Delsarte–Yudin bounds for 40 axes on ℝP³ with the long-range repulsion −r^(3/2)

N = 40 undirected axes in ℝ⁴ act as classical particles. Two at an angle θ have the distance r = sin θ. (As unit quaternions they are orientations of a rigid body, and θ is half the rotation angle.) The energy E sums −r^(3/2) over all 780 pairs, and E₀ is its minimum.

Bounds are rounded outwards (lower ones down, upper ones up). Gaps come from the printed bounds, and shares of the gap are rounded so that they add up.

With t = cos²θ, a pair has f(t) = −(1 − t)^(3/4). The zonal polynomials of ℝP³ are P₁ = (4t − 1)/3, P₂ = (16t² − 12t + 1)/5, P₃ = (64t³ − 80t² + 24t − 1)/7, P₄ = (256t⁴ − 448t³ + 240t² − 40t + 1)/9, P₅ = (1024t⁵ − 2304t⁴ + 1792t³ − 560t² + 60t − 1)/11, … By the addition theorem, each structure factor S_k = 1 + (1/20) Σ_pairs P_k(t) is a sum of squares. For h = Σ c_k P_k,
E = 800 c₀ − 20 h(1) + Σ_pairs (f − h) + 20 Σ_(k≥1) c_k S_k,
so E₀ ≥ 800 c₀ − 20 h(1) if h ≤ f and c₁, c₂, … ≥ 0.

Where should h touch f? The uniform moments are ⟨t^j⟩ = 1/4, 1/8, 5/64, 7/128, 21/512, … If S₁ to S_m vanished, a particle's 39 partners would have Σ t^j = 40⟨t^j⟩ − 1 = 9, 4, 17/8, 19/16, 41/64, … up to j = m. Rule m, the Gauss or Radau quadrature for these sums, puts w partners at each root t of a polynomial. As f's derivatives are nonnegative, its Hermite interpolant there is an h ≤ f. Each has c_k ≥ 0, and proves E₀ ≥ 20 Σ w f. The last column is the rule's own 1 + Σ w P_(m+1)(t), which no real configuration can make negative. All entries are calculated from the unrounded t and w.
m | polynomial | t (w) | f(t) | lower bound | S_(m+1)
1 | 13t − 3 | 3/13 (39) | −0.8214 | −640.68 | −6.2
2 | t(9t − 4) | 0 (18.75), 4/9 (20.25) | −1.000, −0.6435 | −635.616 | −3.2
3 | 24t² − 15t + 1 | 0.076 (26.24), 0.549 (12.76) | −0.9425, −0.5502 | −635.0247 | −0.74
4 | t(40t² − 28t + 3) | 0 (8.33), 0.132 (19.31), 0.568 (11.36) | −1.000, −0.8992, −0.5329 | −634.98879 | 2.9
At m = 5, 40t³ + 20t² − 27t + 2 has a root outside (0, 1). Rule 4 has S₆ = 2.0, S₇ = −1.7, S₈ = 2.3, S₉ = 0.58, S₁₀ = 1.9.

For an explicit h of degree 4, round the nodes to 0, 0.15, 0.15, 0.55, 0.55 (doubled where h is tangent). Calculated unrounded and shown to 7 decimals, f's divided differences are
order 0: −1, −0.8852465, −0.8852465, −0.5494262, −0.5494262
order 1: 0.7650237, 0.7810998, 0.8395506, 0.9157104
order 2: 0.1071743, 0.1461269, 0.1903995
order 3: 0.0708228, 0.1106816
order 4: 0.0724705
h = −1 + 0.7650237t + 0.1071743t(t − 0.15) + 0.0708228t(t − 0.15)² + 0.0724705t(t − 0.15)²(t − 0.55)
= −1 + 0.7496442t + 0.0995157t² + 0.0092229t³ + 0.0724705t⁴
= −0.7954657 + 0.645881 P₁ + 0.0630101 P₂ + 0.0148801 P₃ + 0.0025478 P₄.
Here f − h = t(t − 0.15)²(t − 0.55)² f⁽⁵⁾(ξ)/120 ≥ 0, h(1) = −0.0691467 and E₀ ≥ −634.990.

Rule 4 violates S₇ ≥ 0. Linear programs go further, with h ≤ f proved in interval arithmetic.
degree | k > 4 held at S_k ≈ 0 | nearest shells t (w) with w ≥ 0.01, uncertified | lower bound | next S_k ≤ −0.002 (k ≤ 18) | seconds
7 | 7 | 0.033 (15.51), 0.175 (12.46), 0.571 (11.02) | −634.98641 | – | 0.04

The best of 1000 numerical descents has, numerically, 2 kinds of site (32 + 8). Its pairs lie at t = 0 (×52), 0.018 (×64), 0.043 (×64), 0.085 (×64), 0.086 (×32), 0.103 (×64), 0.104 (×128), 0.171 (×16), 0.250 (×64), 0.499 (×32), 1/2 (×72), 0.603 (×64), 0.604 (×64), where f = −1.000, −0.9866, −0.9676, −0.9353, −0.9347, −0.9213, −0.9212, −0.8691, −0.8056, −0.5953, −0.5946, −0.5001, −0.4990 (at the unrounded t). Its verified energy gives −634.98641 ≤ E₀ ≤ −634.97904. Random positions average −620.01, so the correlation energy (the amount that the upper bound saves) is 14.97. Relative to the correlation energy, the gap is 38% at degree 1, 4.3% at 2, 0.31% at 3, 0.065% at 4 and 0.049% at 7.

Of the remaining gap of 0.00737, Σ (f − h) supplies 65.0% (all shares are uncertified, and from unrounded values). Here the trial's pairs are assigned to the relaxed optimum's nearest shell in t:
r | partners, relaxed | partners, trial | share of gap
0.655 | 11.0 | 11.6 | 53.8%
0.908 | 12.5 | 4 | 4.8%
0.983 | 15.5 | 23.4 | 6.4%
The S_k supply 35.0%. Forbidding P_k at degree 7 adds the last column to the relative gap. A 0 means zero within the solvers' tolerance.
k | c_k | relaxed S_k | trial S_k | share of gap | loss
1 | 0.646 | 0 | 0 | 0% | 799%
2 | 0.0635 | 0 | 0.00018 | 3.2% | 33%
3 | 0.0154 | 0 | 0 | 0% | 4.1%
4 | 0.00275 | 0 | 0.036 | 26.9% | 0.16%
5 | 0 | 3.1 | 3.3 | 0% | 0
6 | 0 | 1.1 | 0.61 | 0% | 0
7 | 8.89×10⁻⁵ | 0 | 0.20 | 4.9% | 0.016%

No slack term can exceed the gap, so a ground state has every r ≥ 0.36 (by interval bounds on the last f − h; the trial's least is 0.629) and S₁ ≤ 0.00737/(20c₁) ≤ 0.00058.